# A lower bound that keeps the on-site repulsion, by freezing one spin at a time: H₆⁻ on a square lattice with spacing 1.05 Å

H₆⁻, on the sites (0,1), (1,1), (1,2), (2,1), (3,0), (3,1) of a square lattice with spacing 1.05 Å. We keep all 7 electrons, in 6 atom-centred combinations of ROHF/6-31G orbitals of the doublet. They are 1 = s(H1), 2 = s(H2), 3 = s(H3), 4 = s(H4), 5 = s(H5), 6 = s(H6). Only the Coulomb integrals (pp|qq) are kept, and the mean field of the others is included in h.

H = Σ h_pq E_pq + ½ Σ (pq|rs) (E_pq E_rs − δ_qr E_ps), where E_pq = a†_p↑ a_q↑ + a†_p↓ a_q↓. It is defined by these rounded integrals, in units of 5 millihartree, with h_pq = h_qp and (pq|rs) = (qp|rs) = (rs|pq). Any others are zero.
h11 = −348, h22 = −440, h33 = −377, h44 = −442, h55 = −347, h66 = −382, h12 = −51, h13 = −12, h14 = 17, h15 = −4, h16 = −2, h23 = −33, h24 = −57, h26 = 12, h34 = −11, h35 = 4, h36 = −4, h45 = −9, h46 = −49, h56 = −42
(11|11) = 132, (11|22) = 82, (11|33) = 60, (11|44) = 48, (11|55) = 31, (11|66) = 32, (22|22) = 171, (22|33) = 77, (22|44) = 89, (22|55) = 44, (22|66) = 48, (33|33) = 122, (33|44) = 63, (33|55) = 33, (33|66) = 42, (44|44) = 154, (44|55) = 64, (44|66) = 85, (55|55) = 135, (55|66) = 79, (66|66) = 161

Proved bounds are rounded outwards, gaps and percentages come from the printed bounds, and a number after “at most” is rounded up. Means, estimates and other approximate numbers below are rounded one at a time, so a list of them can miss its exact total in the last digit, and one that shows as zero may just be small.

The aim is to bound the lowest energy E of 7 electrons from below, by an argument whose matrices have only one row for each orbital. Write n1 = E_11, T12 = E_12 + E_21 and so on, and |A|² = A†A.

## A trial state

For an upper bound use a Gutzwiller state ψ. Start from the determinant with these molecular orbitals, given as unnormalized combinations of orbitals 1 to 6:
two electrons in each of (−3, 12, 11, 20, −1, 9), (1, −2, −2, 0, 10, 6) and (20, 9, 6, −4, 3, −3)
one up electron in (−5, −6, 20, −8, 4, 0)
Expand it in occupations of the original orbitals, and multiply each term by g_p for every doubly occupied p, with g = (0.65, 0.85, 0.75, 0.8, 0.6, 0.8).
Summing exactly over its 300 determinants gives, for the occupations and the main hops,
⟨n1⟩ ≈ 1.41, ⟨n2⟩ ≈ 0.96, ⟨n3⟩ ≈ 1.19, ⟨n4⟩ ≈ 1.25, ⟨n5⟩ ≈ 1.25, ⟨n6⟩ ≈ 0.93, ⟨T12⟩ ≈ 1.26, ⟨T13⟩ ≈ 0.19, ⟨T14⟩ ≈ −0.84, ⟨T23⟩ ≈ 0.72, ⟨T24⟩ ≈ 1.13, ⟨T26⟩ ≈ −0.07, ⟨T34⟩ ≈ 0.32, ⟨T46⟩ ≈ 1.04, ⟨T56⟩ ≈ 1.57
The one-electron part of H has the mean −2997.346 and the repulsion 1336.072, both rounded up, so E ≤ −1661.27.

## Dropping the fluctuations

Measure the charges from round values near their means, δn = n − (1.4, 1, 1.2, 1.3, 1.2, 0.9), and let W = ½ Σ (pp|qq) δn_p δn_q, summed over all p and q. Then
H − W = −1770.465 + 53.2 n1 + 64.4 n2 + 28.7 n3 + 66.3 n4 + 28.8 n5 + 30.9 n6 − 51 T12 − 12 T13 + 17 T14 − 4 T15 − 2 T16 − 33 T23 − 57 T24 + 12 T26 − 11 T34 + 4 T35 − 4 T36 − 9 T45 − 49 T46 − 42 T56
Call the matrix of this one-electron operator F. Its eigenvalues, rounded down and checked exactly, are −39.83, −17.03, 38.96, 52.38, 77.43 and 160.36. The Coulomb matrix (pp|qq) is positive definite, so dropping W and filling the lowest levels gives Onsager's bound, E ≥ −1770.465 − 2·39.83 − 2·17.03 + 2·38.96 + 52.38 = −1753.885.

That is about 92.62 below the upper bound, and ⟨W⟩ in ψ accounts for 80.27 of it, because hopping keeps the charges fluctuating:
⟨δn1²⟩ ≈ 0.34, ⟨δn2²⟩ ≈ 0.44, ⟨δn3²⟩ ≈ 0.17, ⟨δn4²⟩ ≈ 0.41, ⟨δn5²⟩ ≈ 0.34, ⟨δn6²⟩ ≈ 0.39

## How much on-site repulsion can be kept

The next argument can handle on-site terms ½ u_p δn_p², so take as much of them out of W as leaves the rest a sum of squares. Then Σ u_p c_p² can't exceed Σ (pp|qq) c_p c_q for any charges c that add up to zero. The tightest limits from moving one charge between two orbitals, along with the tightest for each orbital, are
u1 + u2 ≤ 139, u1 + u3 ≤ 134, u2 + u3 ≤ 139, u4 + u6 ≤ 145, u5 + u6 ≤ 138
W is smallest on a pattern of charges near c = (1, −2, 0, 2, 0, −1), which gives the limit u1 + 4 u2 + 4 u4 + u6 ≤ 533.
Each unit of u_p gains about ½ ⟨δn_p²⟩, and the estimates here use unrounded values. Equal values can go up to about 52.5, for an estimated gain of 54.7. By this estimate, it is better to spend where the fluctuation is largest for its coefficient in these limits. Within the limits from every possible c, we maximize a weighted sum of the √(u_p + ū), where ū is the limit for equal values. We try weighting by the fluctuations, and then by how fast each u_p raises the next argument's bound, and keep the u with the higher bound. Tuning numerically gives
u = (52, 58, 66, 44, 78, 52), with an estimated gain of 59.4.
With these values, the rest of W is smallest on a pattern of charges near c = (−1, 0, 1, 0, 2, −2), which gives the limit u1 + u3 + 4 u5 + 4 u6 ≤ 654.
The δn add up to zero, so eliminate δn6 from W′ = W − ½ Σ u_p δn_p² and complete the square in each of the others in turn. The weights are about 63, 14, 1.9, 1.7 and 0.46, all positive, so W′ ≥ 0, and dropping it leaves a Hubbard model.

## Freezing one spin at a time

Let z_p = n_p − 1 and s_pσ = 2 a†_pσ a_pσ − 1, which is ±1. Then ½ u_p z_p² = Δ_p (1 + s_p↑ s_p↓), with Δ = u/4. Following Langer and Mattis, give half of this interaction to each spin. The up electrons then move in a potential ±Δ_p that the down electrons set:
K↑ = Σ M_pq (a†_p↑ a_q↑ − ½ δ_pq), with M_pq = f_pq + δ_pq Δ_p s_p↓,
and likewise for K↓. Off the diagonal, f = F. On it, f_pp = F_pp − u_p z̄_p − μ − v_p, where z̄ = z − δn is roughly the mean of z, and μ is a chemical potential, which is tuned, and usually puts zero between the filled and empty eigenvalues of f, or near a half-filled one. The terms v_p z_p are held back to cancel ones that the squares will produce, so v is adjusted to match those, both before and after the squares are rounded. Take
Δ = (13, 14.5, 16.5, 11, 19.5, 13)
z̄ = (0.4, 0, 0.2, 0.3, 0.2, −0.1)
μ = 51
v = (−5.1, 1.6, −8.8, −1.6, −7.2, 0.5)
Then f has the diagonal (−13.5, 11.8, −26.7, 3.7, −30.6, −15.4). The constant gains tr F + Σ Δ + ½ Σ u z̄² + μ Σ z, and becomes −1770.465 + 272.3 + 87.5 + 9.28 + 51 = −1350.385. So
H ≥ K↑ + K↓ − 1350.385 − 5.1 z1 + 1.6 z2 − 8.8 z3 − 1.6 z4 − 7.2 z5 + 0.5 z6

For two vectors χ and φ, let C = Σ χ_p a_p↑ and B = Σ (Mφ)_p a_p↑. The s_p↓ commute with every a_q↑, so B†B + BB† is just |Mφ|², and the terms with six fermion operators cancel between these two squares:
|wC + B|² + |wC† − B†|² = w² |χ|² + |Mφ|² + w ([C†, B] + [B†, C])
If the χ and φ run over dual bases, the commutators add up to 4K↑. Since s² = 1, |Mφ|² = φ·Qφ + 2 Σ Δ_p φ_p (fφ)_p s_p↓, where Q = f² + Δ². So, dividing by 4w and adding the two spins,
K↑ + K↓ ≥ −Σ (w |χ|² + φ·Qφ/w)/2 − Σ r_p z_p, with r_p = Δ_p Σ φ_p (fφ)_p/w,
where the unlabelled sums run over the basis, and each member has its own w > 0. Call the first sum the cost. The lower triangle of Q, rounded, is
1: 3405
2: −510, 7432
3: 1970, 1683, 2371
4: 3006, −1976, 2090, 6276
5: 59, 81, 86, 2188, 3194
6: −1171, 2984, 167, 277, 2365, 4735

## Choosing the basis

The simplest choice makes χ = φ each orbital in turn, with w = √Q_pp. The cost is then about 58.4 + 86.2 + 48.7 + 79.2 + 56.5 + 68.8 = 397.8, which would give about −1748.2 if the terms in z still cancelled. That wastes the off-diagonal part of Q. Replacing the basis vector φ⁽ᵏ⁾ by φ⁽ᵏ⁾ − x φ⁽ʲ⁾, and χ⁽ʲ⁾ by χ⁽ʲ⁾ + x χ⁽ᵏ⁾, keeps the bases dual. To second order it is best at x = Q_jk/(w_j (w_j + w_k)), where it gains Q_jk²/(2 w_j w_k (w_j + w_k)). These are the pairs with a Q_jk that is not rounded to zero, or the twelve largest if there are more, worked out from the unrounded Q.

| j, k | x | estimated gain |
| --- | --- | --- |
| 1, 2 | −0.06 | 0.18 |
| 1, 3 | 0.32 | 6.38 |
| 1, 4 | 0.37 | 7.11 |
| 1, 6 | −0.16 | 1.34 |
| 2, 3 | 0.14 | 2.50 |
| 2, 4 | −0.14 | 1.73 |
| 2, 6 | 0.22 | 4.84 |
| 3, 4 | 0.34 | 4.43 |
| 3, 6 | 0.03 | 0.04 |
| 4, 5 | 0.20 | 3.94 |
| 4, 6 | 0.02 | 0.05 |
| 5, 6 | 0.33 | 5.74 |

No basis can bring the cost below the trace of √Q, which is about 346.4. That is reached when Σ w χχᵀ = √Q, so take the χ from completing squares in √Q, which to first order gives the x above. We choose the basis before the last adjustment of v, and so with a Q slightly different from the one shown. The dual vectors φ form a triangular matrix. Round it to one decimal, move entries below its diagonal by 0.1 where that lowers the cost, and drop those that gain almost nothing. The χ are then the exact duals of the φ, and are shown rounded. Each w is near √(φ·Qφ/|χ|²), and each cost (w |χ|² + φ·Qφ/w)/2 is rounded up.

| φ | χ | φ·Qφ | w | cost |
| --- | --- | --- | --- | --- |
| (1, 0, 0, 0, 0, 0) | (1, 0, 0.4, 0.5, −0.02, −0.198) | 3405.3 | 48 | 70.27 |
| (0, 1, 0, 0, 0, 0) | (0, 1, 0.2, −0.2, −0.04, 0.244) | 7432 | 81 | 92.1 |
| (−0.4, −0.2, 1, 0, 0, 0) | (0, 0, 1, 0.5, −0.1, −0.09) | 882.2 | 26 | 33.46 |
| (−0.3, 0.3, −0.5, 1, 0, 0) | (0, 0, 0, 1, 0.4, 0.26) | 2943 | 49 | 60.11 |
| (0.1, −0.1, 0.3, −0.4, 1, 0) | (0, 0, 0, 0, 1, 0.4) | 1943.5 | 41 | 47.49 |
| (0.2, −0.3, 0.1, −0.1, −0.4, 1) | (0, 0, 0, 0, 0, 1) | 1901.6 | 44 | 43.61 |

They give r ≈ (−5.0996, 1.5587, −8.7316, −1.5744, −7.2740, 0.5614). Since |z_p| ≤ 1, what is left of Σ (v_p − r_p) z_p is at least −0.28. Hence
E ≥ −1350.385 − 70.27 − 92.1 − 33.46 − 60.11 − 47.49 − 43.61 − 0.28 = −1697.705
which closes 61% of the gap between Onsager's bound and the upper bound.

## Where the slack is

The lower bound is at most 36.44 below the upper bound. Evaluating each nonnegative part in ψ shows where that slack lies.

| part | slack |
| --- | --- |
| W′, the repulsion that was dropped | 20.84 |
| the squares of the first row | 0.84 |
| the squares of the second row | 1.43 |
| the squares of the third row | 4.87 |
| the squares of the fourth row | 3.08 |
| the squares of the fifth row | 3.56 |
| the squares of the sixth row | 1.49 |
| rounding, and the leftover terms in z | 0.32 |
| rounding of the total and of the rows above | 0.01 |

## Result

So, rounding outwards, −1697.71 ≤ E ≤ −1661.27 is proved for this Hamiltonian. The window is 36.44 wide (about 182 millihartree). Diagonalizing in floating point gives E ≈ −1663.26, which isn't part of the proof.

# The same method for H₆⁻ on a square lattice with spacing 1.25 Å

H₆⁻, on the sites (0,1), (1,1), (1,2), (2,1), (3,0), (3,1) of a square lattice with spacing 1.25 Å. We keep all 7 electrons, in 6 atom-centred combinations of ROHF/6-31G orbitals of the doublet. They are 1 = s(H1), 2 = s(H2), 3 = s(H3), 4 = s(H4), 5 = s(H5), 6 = s(H6). Only the Coulomb integrals (pp|qq) are kept, and the mean field of the others is included in h.

H = Σ h_pq E_pq + ½ Σ (pq|rs) (E_pq E_rs − δ_qr E_ps), where E_pq = a†_p↑ a_q↑ + a†_p↓ a_q↓. It is defined by these rounded integrals, in units of 5 millihartree, with h_pq = h_qp and (pq|rs) = (qp|rs) = (rs|pq). Any others are zero.
h11 = −321, h22 = −401, h33 = −346, h44 = −403, h55 = −319, h66 = −352, h12 = −37, h13 = −7, h14 = 12, h15 = −3, h16 = −1, h23 = −27, h24 = −40, h25 = 1, h26 = 8, h34 = −8, h35 = 1, h36 = −1, h45 = −5, h46 = −35, h56 = −32
(11|11) = 127, (11|22) = 74, (11|33) = 54, (11|44) = 42, (11|55) = 26, (11|66) = 27, (22|22) = 159, (22|33) = 70, (22|44) = 78, (22|55) = 37, (22|66) = 41, (33|33) = 126, (33|44) = 56, (33|55) = 29, (33|66) = 36, (44|44) = 142, (44|55) = 56, (44|66) = 75, (55|55) = 132, (55|66) = 72, (66|66) = 151

The aim is to bound the lowest energy E of 7 electrons from below, by an argument whose matrices have only one row for each orbital.

## A trial state

For an upper bound use a Gutzwiller state ψ. Start from the determinant with these molecular orbitals, given as unnormalized combinations of orbitals 1 to 6:
two electrons in each of (−9, 28, 26, 50, −3, 21), (3, −8, −9, 1, 50, 29) and (50, 22, 16, −9, 7, −7)
one up electron in (−8, −6, 25, −10, 5, −2)
Expand it in occupations of the original orbitals, and multiply each term by g_p for every doubly occupied p, with g = (0.6, 0.8, 0.6, 0.75, 0.5, 0.8).
Summing exactly over its 300 determinants gives, for the occupations and the main hops,
⟨n1⟩ ≈ 1.43, ⟨n2⟩ ≈ 0.94, ⟨n3⟩ ≈ 1.14, ⟨n4⟩ ≈ 1.29, ⟨n5⟩ ≈ 1.23, ⟨n6⟩ ≈ 0.97, ⟨T12⟩ ≈ 1.27, ⟨T14⟩ ≈ −0.80, ⟨T23⟩ ≈ 0.71, ⟨T24⟩ ≈ 1.15, ⟨T46⟩ ≈ 1.00, ⟨T56⟩ ≈ 1.55
The one-electron part of H has the mean −2694.236 and the repulsion 1191.683, both rounded up, so E ≤ −1502.55.

## Dropping the fluctuations

Measure the charges from round values near their means, δn = n − (1.4, 1, 1.1, 1.3, 1.2, 1), and let W = ½ Σ (pp|qq) δn_p δn_q, summed over all p and q. Then
H − W = −1608.42 + 39.5 n1 + 45.9 n2 + 18.8 n3 + 51.2 n4 + 23.5 n5 + 25.8 n6 − 37 T12 − 7 T13 + 12 T14 − 3 T15 − T16 − 27 T23 − 40 T24 + T25 + 8 T26 − 8 T34 + T35 − T36 − 5 T45 − 35 T46 − 32 T56
Its eigenvalues, rounded down and checked exactly, are −27.05, −12.96, 29.51, 37.36, 61.55 and 116.25. The Coulomb matrix (pp|qq) is positive definite, so dropping W and filling the lowest levels gives Onsager's bound, E ≥ −1608.42 − 2·27.05 − 2·12.96 + 2·29.51 + 37.36 = −1592.06.

That is about 89.51 below the upper bound, and ⟨W⟩ in ψ accounts for 74.64 of it, because hopping keeps the charges fluctuating:
⟨δn1²⟩ ≈ 0.32, ⟨δn2²⟩ ≈ 0.42, ⟨δn3²⟩ ≈ 0.14, ⟨δn4²⟩ ≈ 0.39, ⟨δn5²⟩ ≈ 0.31, ⟨δn6²⟩ ≈ 0.37

## How much on-site repulsion can be kept

The next argument can handle on-site terms ½ u_p δn_p², so take as much of them out of W as leaves the rest a sum of squares. Then Σ u_p c_p² can't exceed Σ (pp|qq) c_p c_q for any charges c that add up to zero. The tightest limits from moving one charge between two orbitals, along with the tightest for each orbital, are
u1 + u2 ≤ 138, u1 + u3 ≤ 145, u2 + u3 ≤ 145, u4 + u6 ≤ 143, u5 + u6 ≤ 139
W is smallest on a pattern of charges near c = (1, −2, 0, 2, 0, −1), which gives the limit u1 + 4 u2 + 4 u4 + u6 ≤ 540.
Equal values can go up to about 53.5, for an estimated gain of 52.0. Tuning numerically gives
u = (52, 60, 76, 46, 78, 52), with an estimated gain of 56.8.
With these values, the rest of W is smallest on a pattern of charges near c = (−1, 3, −1, −2, −1, 2), which gives the limit u1 + 9 u2 + u3 + 4 u4 + u5 + 4 u6 ≤ 1152.
The δn add up to zero, so eliminate δn6 from W′ = W − ½ Σ u_p δn_p² and complete the square in each of the others in turn. The weights are about 60, 12, 1.1, 1.2 and 1.5, all positive, so W′ ≥ 0, and dropping it leaves a Hubbard model.

## Freezing one spin at a time

Take
Δ = (13, 15, 19, 11.5, 19.5, 13)
z̄ = (0.4, 0, 0.1, 0.3, 0.2, 0)
μ = 39
v = (−5.7, 1.5, −7.8, −1.7, −7.1, −0.6)
Then f has the diagonal (−14.6, 5.4, −20, 0.1, −24, −12.6). The constant gains tr F + Σ Δ + ½ Σ u z̄² + μ Σ z, and becomes −1608.42 + 204.7 + 91 + 8.17 + 39 = −1265.55. So
H ≥ K↑ + K↓ − 1265.55 − 5.7 z1 + 1.5 z2 − 7.8 z3 − 1.7 z4 − 7.1 z5 − 0.6 z6

The lower triangle of Q, rounded, is
1: 1954
2: 38, 4017
3: 1143, 966, 1605
4: 1412, −733, 1185, 3190
5: 44, 9, 22, 1156, 2016
6: −586, 1374, 72, 274, 1356, 2643

## Choosing the basis

The simplest choice makes χ = φ each orbital in turn, with w = √Q_pp. The cost is then about 44.2 + 63.4 + 40.1 + 56.5 + 44.9 + 51.4 = 300.5, which would give about −1566.1 if the terms in z still cancelled. That wastes the off-diagonal part of Q. These are the pairs with a Q_jk that is not rounded to zero, or the twelve largest if there are more, worked out from the unrounded Q.

| j, k | x | estimated gain |
| --- | --- | --- |
| 1, 3 | 0.31 | 4.38 |
| 1, 4 | 0.32 | 3.97 |
| 1, 5 | 0.01 | 0.01 |
| 1, 6 | −0.14 | 0.79 |
| 2, 3 | 0.15 | 1.78 |
| 2, 4 | −0.10 | 0.63 |
| 2, 6 | 0.19 | 2.53 |
| 3, 4 | 0.31 | 3.21 |
| 3, 6 | 0.02 | 0.01 |
| 4, 5 | 0.20 | 2.60 |
| 4, 6 | 0.04 | 0.12 |
| 5, 6 | 0.31 | 4.14 |

No basis can bring the cost below the trace of √Q, which is about 270.7. That is reached when Σ w χχᵀ = √Q, so take the χ from completing squares in √Q, which to first order gives the x above.

| φ | χ | φ·Qφ | w | cost |
| --- | --- | --- | --- | --- |
| (1, 0, 0, 0, 0, 0) | (1, 0, 0.3, 0.32, 0.036, −0.1856) | 1954 | 40 | 48.99 |
| (0, 1, 0, 0, 0, 0) | (0, 1, 0.2, −0.12, 0.02, 0.21) | 4017 | 60 | 66.45 |
| (−0.3, −0.2, 1, 0, 0, 0) | (0, 0, 1, 0.4, −0.08, −0.032) | 874 | 27 | 31.95 |
| (−0.2, 0.2, −0.4, 1, 0, 0) | (0, 0, 0, 1, 0.3, 0.12) | 1905 | 42 | 45.88 |
| (0, −0.1, 0.2, −0.3, 1, 0) | (0, 0, 0, 0, 1, 0.4) | 1496.5 | 36 | 41.67 |
| (0.2, −0.2, 0, 0, −0.4, 1) | (0, 0, 0, 0, 0, 1) | 1326.6 | 36 | 36.43 |

They give r ≈ (−5.736, 1.536, −7.851, −1.692, −7.107, −0.578). Since |z_p| ≤ 1, what is left of Σ (v_p − r_p) z_p is at least −0.16. Hence
E ≥ −1265.55 − 48.99 − 66.45 − 31.95 − 45.88 − 41.67 − 36.43 − 0.16 = −1537.08
which closes 61% of the gap between Onsager's bound and the upper bound.

## Where the slack is

The lower bound is at most 34.53 below the upper bound.

| part | slack |
| --- | --- |
| W′, the repulsion that was dropped | 17.89 |
| the squares of the first row | 1.32 |
| the squares of the second row | 1.58 |
| the squares of the third row | 4.74 |
| the squares of the fourth row | 3.52 |
| the squares of the fifth row | 3.43 |
| the squares of the sixth row | 1.83 |
| rounding, and the leftover terms in z | 0.22 |

## Result

So −1537.08 ≤ E ≤ −1502.55 is proved for this Hamiltonian. The window is 34.53 wide (about 173 millihartree). Diagonalizing in floating point gives E ≈ −1504.21, which isn't part of the proof.

# The same method for H₆⁻ on a square lattice with spacing 2.35 Å

H₆⁻, on the sites (0,1), (1,1), (1,2), (2,1), (3,0), (3,1) of a square lattice with spacing 2.35 Å. We keep all 7 electrons, in 6 atom-centred combinations of ROHF/6-31G orbitals of the doublet. They are 1 = s(H1), 2 = s(H2), 3 = s(H3), 4 = s(H4), 5 = s(H5), 6 = s(H6). Only the Coulomb integrals (pp|qq) are kept, and the mean field of the others is included in h.

H = Σ h_pq E_pq + ½ Σ (pq|rs) (E_pq E_rs − δ_qr E_ps), where E_pq = a†_p↑ a_q↑ + a†_p↓ a_q↓. It is defined by these rounded integrals, in units of 5 millihartree, with h_pq = h_qp and (pq|rs) = (qp|rs) = (rs|pq). Any others are zero.
h11 = −231, h22 = −280, h33 = −244, h44 = −278, h55 = −229, h66 = −251, h12 = −10, h13 = −1, h14 = 3, h15 = −1, h16 = 1, h23 = −8, h24 = −10, h25 = 1, h26 = 1, h34 = −1, h46 = −9, h56 = −9
(11|11) = 118, (11|22) = 46, (11|33) = 32, (11|44) = 23, (11|55) = 15, (11|66) = 15, (22|22) = 126, (22|33) = 44, (22|44) = 45, (22|55) = 20, (22|66) = 23, (33|33) = 126, (33|44) = 32, (33|55) = 16, (33|66) = 20, (44|44) = 120, (44|55) = 32, (44|66) = 45, (55|55) = 120, (55|66) = 46, (66|66) = 125

The aim is to bound the lowest energy E of 7 electrons from below, by an argument whose matrices have only one row for each orbital.

## A trial state

For an upper bound use a Gutzwiller state ψ. Start from the determinant with these molecular orbitals, given as unnormalized combinations of orbitals 1 to 6:
two electrons in each of (−3, 9, 5, 20, −3, 7), (1, −2, −1, 0, 20, 10) and (20, 9, 5, −1, 2, −2)
one up electron in (−5, −2, 20, −5, 1, −1)
Expand it in occupations of the original orbitals, and multiply each term by g_p for every doubly occupied p, with g = (0.2, 0.45, 0.25, 0.3, 0.15, 0.4).
Summing exactly over its 300 determinants gives, for the occupations and the main hops,
⟨n1⟩ ≈ 1.23, ⟨n2⟩ ≈ 1.18, ⟨n3⟩ ≈ 1.03, ⟨n4⟩ ≈ 1.33, ⟨n5⟩ ≈ 1.10, ⟨n6⟩ ≈ 1.13, ⟨T12⟩ ≈ 1.03, ⟨T24⟩ ≈ 0.94
The one-electron part of H has the mean −1811.38 and the repulsion 742.71, both rounded up, so E ≤ −1068.67.

## Dropping the fluctuations

Measure the charges from round values near their means, δn = n − (1.3, 1.2, 1, 1.3, 1.1, 1.1), and let W = ½ Σ (pp|qq) δn_p δn_q, summed over all p and q. Then
H − W = −1124.915 + 13.5 n1 + 17.8 n2 − 5.4 n3 + 18.6 n4 − 5.3 n5 + 0.2 n6 − 10 T12 − T13 + 3 T14 − T15 + T16 − 8 T23 − 10 T24 + T25 + T26 − T34 − 9 T46 − 9 T56
Its eigenvalues, rounded down and checked exactly, are −12.98, −9.29, 2.93, 7.18, 17.35 and 34.18. The Coulomb matrix (pp|qq) is positive definite, so dropping W and filling the lowest levels gives Onsager's bound, E ≥ −1124.915 − 2·12.98 − 2·9.29 + 2·2.93 + 7.18 = −1156.415.

That is about 87.75 below the upper bound, and ⟨W⟩ in ψ accounts for 45.21 of it, because hopping keeps the charges fluctuating:
⟨δn1²⟩ ≈ 0.21, ⟨δn2²⟩ ≈ 0.25, ⟨δn3²⟩ ≈ 0.03, ⟨δn4²⟩ ≈ 0.26, ⟨δn5²⟩ ≈ 0.12, ⟨δn6²⟩ ≈ 0.18

## How much on-site repulsion can be kept

The next argument can handle on-site terms ½ u_p δn_p², so take as much of them out of W as leaves the rest a sum of squares. Then Σ u_p c_p² can't exceed Σ (pp|qq) c_p c_q for any charges c that add up to zero. The tightest limits from moving one charge between two orbitals, along with the tightest for each orbital, are
u1 + u2 ≤ 152, u2 + u3 ≤ 164, u2 + u4 ≤ 156, u4 + u6 ≤ 155, u5 + u6 ≤ 153
W is smallest on a pattern of charges near c = (−1, 2, 0, −2, 0, 1), which gives the limit u1 + 4 u2 + 4 u4 + u6 ≤ 657.
Equal values can go up to about 65.4, for an estimated gain of 34.5. Tuning numerically gives
u = (74, 62, 96, 64, 84, 62), with an estimated gain of 36.1.
With these values, the rest of W is smallest on a pattern of charges near c = (−1, −1, 3, −1, −1, 1), which gives the limit u1 + u2 + 9 u3 + u4 + u5 + u6 ≤ 1223.
The δn add up to zero, so eliminate δn6 from W′ = W − ½ Σ u_p δn_p² and complete the square in each of the others in turn. The weights are about 39, 7.8, 0.70, 1.6 and 1.3, all positive, so W′ ≥ 0, and dropping it leaves a Hubbard model.

## Freezing one spin at a time

Take
Δ = (18.5, 15.5, 24, 16, 21, 15.5)
z̄ = (0.3, 0.2, 0, 0.3, 0.1, 0.1)
μ = 8
v = (−7, −0.5, −6, −3.3, −8.9, −4.9)
Then f has the diagonal (−9.7, −2.1, −7.4, −5.3, −12.8, −9.1). The constant gains tr F + Σ Δ + ½ Σ u z̄² + μ Σ z, and becomes −1124.915 + 39.4 + 110.5 + 8.18 + 8 = −958.835. So
H ≥ K↑ + K↓ − 958.835 − 7 z1 − 0.5 z2 − 6 z3 − 3.3 z4 − 8.9 z5 − 4.9 z6

The lower triangle of Q, rounded, is
1: 548
2: 96, 511
3: 94, 96, 697
4: 47, 43, 90, 475
5: 4, −14, −7, 68, 688
6: −47, 60, 0, 123, 197, 487

## Choosing the basis

The simplest choice makes χ = φ each orbital in turn, with w = √Q_pp. The cost is then about 23.4 + 22.6 + 26.4 + 21.8 + 26.2 + 22.1 = 142.5, which would give about −1101.3 if the terms in z still cancelled. That wastes the off-diagonal part of Q. These are the pairs with a Q_jk that is not rounded to zero, or the twelve largest if there are more, worked out from the unrounded Q.

| j, k | x | estimated gain |
| --- | --- | --- |
| 1, 2 | 0.09 | 0.19 |
| 1, 3 | 0.08 | 0.14 |
| 1, 4 | 0.04 | 0.05 |
| 1, 6 | −0.04 | 0.05 |
| 2, 3 | 0.09 | 0.16 |
| 2, 4 | 0.04 | 0.04 |
| 2, 5 | −0.01 | 0.00 |
| 2, 6 | 0.06 | 0.08 |
| 3, 4 | 0.07 | 0.15 |
| 4, 5 | 0.06 | 0.08 |
| 4, 6 | 0.13 | 0.36 |
| 5, 6 | 0.16 | 0.69 |

No basis can bring the cost below the trace of √Q, which is about 140.5. That is reached when Σ w χχᵀ = √Q, so take the χ from completing squares in √Q, which to first order gives the x above.

| φ | χ | φ·Qφ | w | cost |
| --- | --- | --- | --- | --- |
| (1, 0, 0, 0, 0, 0) | (1, 0.1, 0.11, 0.01, 0, −0.09) | 548 | 23 | 23.77 |
| (−0.1, 1, 0, 0, 0, 0) | (0, 1, 0.1, 0.01, 0, 0.1) | 497 | 22 | 22.52 |
| (−0.1, −0.1, 1, 0, 0, 0) | (0, 0, 1, 0.1, 0, 0.01) | 671 | 26 | 26.04 |
| (0, 0, −0.1, 1, 0, 0) | (0, 0, 0, 1, 0, 0.1) | 464 | 21 | 21.66 |
| (0, 0, 0, 0, 1, 0) | (0, 0, 0, 0, 1, 0.2) | 687.8 | 26 | 26.75 |
| (0.1, −0.1, 0, −0.1, −0.2, 1) | (0, 0, 0, 0, 0, 1) | 405.3 | 20 | 20.14 |

They give r ≈ (−7.03, −0.45, −5.97, −3.39, −8.94, −4.96). Since |z_p| ≤ 1, what is left of Σ (v_p − r_p) z_p is at least −0.3. Hence
E ≥ −958.835 − 23.77 − 22.52 − 26.04 − 21.66 − 26.75 − 20.14 − 0.3 = −1100.015
which closes 64% of the gap between Onsager's bound and the upper bound.

## Where the slack is

The lower bound is at most 31.35 below the upper bound.

| part | slack |
| --- | --- |
| W′, the repulsion that was dropped | 9.12 |
| the squares of the first row | 3.98 |
| the squares of the second row | 3.94 |
| the squares of the third row | 1.93 |
| the squares of the fourth row | 5.58 |
| the squares of the fifth row | 3.80 |
| the squares of the sixth row | 2.63 |
| rounding, and the leftover terms in z | 0.36 |
| rounding of the total and of the rows above | 0.01 |

## Result

So, rounding outwards, −1100.02 ≤ E ≤ −1068.67 is proved for this Hamiltonian. The window is 31.35 wide (about 157 millihartree). Diagonalizing in floating point gives E ≈ −1069.27, which isn't part of the proof.